Lehmann's bounds on two ¹Σg⁺ levels of Ne₂¹⁸⁺ at R = 0.5 bohr

Two electrons move in the continuum around fixed nuclei: Ne(1) and Ne(2) are a distance R apart, where R = 0.5. In atomic units Ĥ = h₁ + h₂ + 1/r₁₂, with h = −∇²/2 − 10/r_Ne(1) − 10/r_Ne(2). Energies omit the nuclear repulsion, 100/0.5 = 200. The point group is D∞h, of whose rotations about the z axis only multiples of 45° are used to sort the states. In the sector ¹Σg⁺ (totally symmetric), the levels are E₀ ≤ E₁ ≤ …, with each multiplet counted once. Enclose the lowest few together.

Energy bounds are rounded outwards (lower ones and ρ down, upper ones up), and certified gaps are rounded up. The height above E₀ and its percentage come from the printed bounds.

The states of h below −17.8 are counted by the eigenvalues above 1 of its Birman–Schwinger kernel. Expanding that in 1300 Sturmians, with a bound on the rest, shows that eigenvalue number 12 is at most 0.958, so there are only 11: 3×σg + 2×σu + πu + πg + δg. Gaussian orbitals |i⟩ approximate those, and πu + 2×σg + πg + 2×σu more, marked °, allow for correlation. Bounds on their residuals prove h ≥ Σ eᵢ|i⟩⟨i| − 17.8(1 − P), where P projects on all 19. These are the main ones used below, with their radius about the centre of charge and their e:

orbital | √⟨r²⟩ | e
1σg | 0.282 | −72.448
1σu | 0.302 | −67.736
2σg | 0.388 | −30.603
3σg | 0.62 | −26.552
2σu | 0.68 | −23.609
4σg° | 0.50 | −13.386
5σg° | 0.56 | −9.783

Without repulsion a configuration has its bare energy, the sum of its e. A state with an electron outside P is only known to lie above −72.448 − 17.8 = −90.248, a ceiling on every bound from these orbitals. Bazley's projection restores part of the repulsion: by Cauchy–Schwarz, 1/r₁₂ is at least the operator that is (Q r₁₂ Q)⁻¹ on a set Q of configurations and 0 elsewhere, so that replacement lowers every level.

Alone in Q, a configuration is lifted by 1/⟨r₁₂⟩, which is less than its true ⟨1/r₁₂⟩, while the others stay at their bare energies. The lowest few are:

sector | configuration | bare | ⟨r₁₂⟩ | bare + 1/⟨r₁₂⟩ | ⟨1/r₁₂⟩
¹Σg⁺ | (1σg)² | −72.448 − 72.448 = −144.896 | 0.3554 | −142.08 | 4.14
¹Σg⁺ | (1σu)² | −67.736 − 67.736 = −135.472 | 0.3746 | −132.80 | 4.32
¹Σg⁺ | 1σg 2σg | −72.448 − 30.603 = −103.051 | 0.4266 | −100.71 | 3.40
¹Σg⁺ | 1σg 3σg | −72.448 − 26.552 = −99.000 | 0.6247 | −97.40 | 2.16
¹Σg⁺ | 1σu 2σu | −67.736 − 23.609 = −91.345 | 0.6820 | −89.88 | 2.08
¹Σg⁺ | 1σg 4σg° | −72.448 − 13.386 = −85.834 | 0.5059 | −83.86 | 3.30
¹Σg⁺ | 1σg 5σg° | −72.448 − 9.783 = −82.231 | 0.5401 | −80.38 | 3.38

That projection supplies a ρ ≤ Eₙ. Take the lowest n Ritz functions ψ of K correlated Gaussians, with upper bounds λ and residuals r = (Ĥ − λ)ψ. If their matrix of (Ĥ − x)(Ĥ − ρ) has k negative eigenvalues, then at least k levels lie between x and ρ, so Eₙ₋ₖ > x. That is Lehmann's bound. Even with half its kinetic energy, h is certified to stay above −132. So with T the electrons' kinetic energy and any s > 0, Ĥ + c ≥ (T + s)/2 for c = 264 + s/2. Dividing the product by Ĥ + c gives a weighted bound, in which (ρ + c)μ takes the place of ‖r‖² when x is near λ, for a certified μ ≥ 2⟨r|(T + s)⁻¹|r⟩. For comparison, "one by one" estimates the gap from applying that to single functions from the top down, each taking as its ρ the better of the result for the level above and Bazley's bound on it.

¹Σg⁺ has 5·6/2 (σg⊗σg) + 4·5/2 (σu⊗σu) + 2·3/2 (πu⊗πu) + 2·3/2 (πg⊗πg) + 1·2/2 (δg⊗δg) = 32 configurations. With Q made from the lowest orbitals:

orbitals | size of Q | E₀ ≥ | E₁ ≥ | E₂ ≥
1 | 1 | −142.083 | −135.472 | −103.051
2 | 2 | −141.713 | −132.083 | −103.051
4 | 3 | −141.700 | −132.076 | −103.051
5 | 5 | −141.692 | −131.908 | −100.539
7 | 10 | −141.625 | −131.842 | −100.525
11 | 12 | −141.623 | −131.836 | −100.525
15 | 23 | −141.500 | −131.664 | −100.284
19 | 32 | −141.419 | −131.369 | −100.056

Take n = 2, ρ = −100.06, s = 50 and c = 289. In brackets is each Ritz value's gap to its weighted lower bound, with both rounded outwards:

K | λ₀ | λ₁ | seconds
8 | −140.871 (4.160) | −130.145 (7.538) | 0.4
16 | −141.169 (0.497) | −130.785 (0.865) | 0.8
32 | −141.208 (0.066) | −130.838 (0.091) | 1.9
64 | −141.2133 (0.0046) | −130.8441 (0.0062) | 5.6
128 | −141.21371 (0.00024) | −130.84446 (0.00037) | 15
256 | −141.213730 (0.000038) | −130.844482 (0.000074) | 56

At K = 256, the certified gaps compare with the estimates from the matrix's diagonal alone:

level | ‖r‖²/(ρ − λ) | unweighted gap | μ(ρ + c)/(ρ − λ) | weighted gap | one by one
E₀ | 43.8/41.153730 ≈ 1.1 | 1.1 | 8.17×10⁻⁶·188.94/41.153730 ≈ 3.8×10⁻⁵ | 0.000038 | 0.00012
E₁ | 48.7/30.784482 ≈ 1.6 | 1.6 | 1.20×10⁻⁵·188.94/30.784482 ≈ 7.4×10⁻⁵ | 0.000074 | 7.4×10⁻⁵

level | leading configurations (uncertified) | best enclosure | height above E₀
E₀ | (1σg)² 96% | [−141.213768, −141.213730] | —
E₁ | (1σu)² 95% | [−130.844556, −130.844482] | [10.369174, 10.369286] (±0.00054%)